The equation of state of the t–J model on the square tube

Spin-½ electrons move on an infinite one-dimensional lattice with sites A, B, C and D in each cell, and the operators c are projected so that no site is doubly occupied. Each cell's bonds, with the far end's cell offset in brackets, are of two types:
  α (legs): A–A(1), B–B(1), C–C(1), D–D(1)
  β (rungs): A–B, A–D, B–C, C–D
Each site has four bonds.

  H = Σ_bonds [−t T_ij + J(S_i·S_j − (1/4) n_i n_j)],

with T_ij = Σ_σ (c†_iσ c_jσ + h.c.), n_i = n_i↑ + n_i↓ and S_i the spin at i. Here t = 1 and J = 0.4. Let e(n) be the ground-state energy per site at n electrons per site. What do bounds on it prove about the chemical potential, the charge gap at n = 1/4 and phase separation?

Bounds are rounded outwards (lower ones down, upper ones up), the lines' intercepts down and trial values Φ up; a tiny safety margin can shift even round values. Percentages come from the printed numbers.

Lower bounds come from Anderson's argument. In a symmetry-averaged state equivalent terms have equal means, so one cell of H − μ Σ n_i has the same mean as any cluster operator h with the same total coefficient for each type of term. That mean is at least the lowest level of h over all particle numbers. All sites are equivalent. The coefficients are optimized on the sites A0 A1 B1 D1 A2, and then on A0 B0 C0 A1 B1 C1 D1 A2 B2 C2, there with T_ij and S_i·S_j allowed on further pairs, in 4 s a point. Sites are named by position, so B1 is site B of cell 1. Upper bounds are from matrix-product states of bond dimension up to 56. The gap between the two is given relative to the energy that the upper bound gains over uncorrelated sites, filled at random.

At n = 1/4, with sites numbered from 1 as listed, the coefficients on five sites, at μ = −2.52, round to
  h = −4(T_12 + T_25)/2 − 4(T_23 + T_24)/2 + 1.6(S_1·S_2 + S_2·S_5)/2 + 1.6(S_2·S_3 + S_2·S_4)/2 − 0.4(n_1 n_2 + n_2 n_5)/2 − 0.4(n_2 n_3 + n_2 n_4)/2 + 2.01(n_1 + n_5)/2 + 6.06 n_2 + 2.01(n_3 + n_4)/2.
With 0, 1, 2, … electrons the lowest levels are about 0.00, −1.199, −1.203, 0.16, 1.51, 8.08. The proved minimum gives e ≥ [−1.2035 − 2.52]/4 ≥ −0.931.

The table's other lower bounds, including all those on 10 sites, come from separate certificates that are not shown. Unless stated otherwise, what follows uses the better lower bound in each row. Each certificate holds at every density, as a line of slope μ below e(n).
n | lower bound, 5 sites | lower bound, 10 sites | upper bound | uncorrelated sites | gap | the better bound's line
1/8 | −0.501 | −0.486 | −0.453 | −0.003 | 7.3% | −0.061 − 3.4n
1/4 | −0.931 | −0.820 | −0.736 | −0.013 | 12% | −0.446 − 1.499n
3/8 | −1.226 | −0.981 | −0.868 | −0.028 | 13% | −0.545 − 1.164n
1/2 | −1.282 | −1.073 | −0.925 | −0.050 | 17% | −0.947 − 0.252n
7/12 | −1.251 | −1.076 | −0.930 | −0.068 | 17% | −1.164 + 0.15n
5/8 | −1.225 | −1.063 | −0.924 | −0.078 | 16% | −1.35 + 0.459n
3/4 | −1.108 | −0.947 | −0.819 | −0.113 | 18% | −2.155 + 1.61n
5/6 | −0.951 | −0.805 | −0.720 | −0.139 | 15% | −2.299 + 1.792n
7/8 | −0.838 | −0.729 | −0.664 | −0.153 | 13% | −2.362 + 1.866n
Exactly, e(0) = 0.

Since e is convex, its slopes on either side of n lie between those of any chords to a lower and a higher density. The best chords give:
  n = 1/8: μ ≥ (−0.486 − 0)/0.125 ≥ −3.89 and μ ≤ (−0.736 + 0.486)/0.125 ≤ −2.00
  n = 1/4: μ ≥ (−0.820 + 0.453)/0.125 ≥ −2.94 and μ ≤ (−0.925 + 0.820)/0.25 ≤ −0.42
  n = 3/8: μ ≥ (−0.981 + 0.736)/0.125 ≥ −1.96 and μ ≤ (−0.924 + 0.981)/0.25 ≤ 0.23
  n = 1/2: μ ≥ (−1.073 + 0.736)/0.25 ≥ −1.35 and μ ≤ (−0.819 + 1.073)/0.25 ≤ 1.02
  n = 7/12: μ ≥ (−1.076 + 0.868)/(5/24) ≥ −1.00 and μ ≤ (−0.664 + 1.076)/(7/24) ≤ 1.42
  n = 5/8: μ ≥ (−1.063 + 0.868)/0.25 ≥ −0.78 and μ ≤ (−0.664 + 1.063)/0.25 ≤ 1.60
  n = 3/4: μ ≥ (−0.947 + 0.925)/0.25 ≥ −0.09 and μ ≤ (−0.664 + 0.947)/0.125 ≤ 2.27
  n = 5/6: μ ≥ (−0.805 + 0.924)/(5/24) ≥ 0.57 and μ ≤ (−0.664 + 0.805)/(1/24) ≤ 3.39
  n = 7/8: μ ≥ (−0.729 + 0.924)/0.25 ≥ 0.78
The charge gap at n = 1/4, the jump of the slope, is at most −0.42 + 2.94 = 2.52. Chords cannot show that it is positive.

If two densities coexist, e is linear between them. That rules out these pairs, and any that enclose them:
  0 and 1/4: mixed with weights 1/2 and 1/2, they have energy at least −0.410, but e(1/8) ≤ −0.453;
  1/8 and 3/8: mixed with weights 1/2 and 1/2, they have energy at least −0.734, but e(1/4) ≤ −0.736;
  1/4 and 3/4: mixed with weights 1/2 and 1/2, they have energy at least −0.884, but e(1/2) ≤ −0.925;
  3/8 and 5/6: mixed with weights 5/11 and 6/11, they have energy at least −0.885, but e(5/8) ≤ −0.924.

At a given μ the density minimizes e − μn. A line a + sn and a trial value Φ of e − μn then require a + (s − μ)n ≤ Φ.
  At μ = −2.5 the state with n = 1/8 reaches −0.140, so n ≥ (−0.140 + 0.061)/(−3.4 + 2.5) ≥ 0.08 and n ≤ (−0.140 + 0.545)/(−1.164 + 2.5) ≤ 0.31.
  At μ = −1.5 the state with n = 1/4 reaches −0.361, so n ≥ (−0.361 + 0.061)/(−3.4 + 1.5) ≥ 0.15 and n ≤ (−0.361 + 0.947)/(−0.252 + 1.5) ≤ 0.47.
  At μ = 0 the state with n = 7/12 reaches −0.930, so n ≥ (−0.930 + 0.545)/(−1.164) ≥ 0.33 and n ≤ (−0.930 + 2.155)/1.61 ≤ 0.77.
  At μ = 1 the state with n = 3/4 reaches −1.569, so n ≥ (−1.569 + 0.947)/(−0.252 − 1) ≥ 0.49 and n ≤ (−1.569 + 2.362)/(1.866 − 1) ≤ 0.92.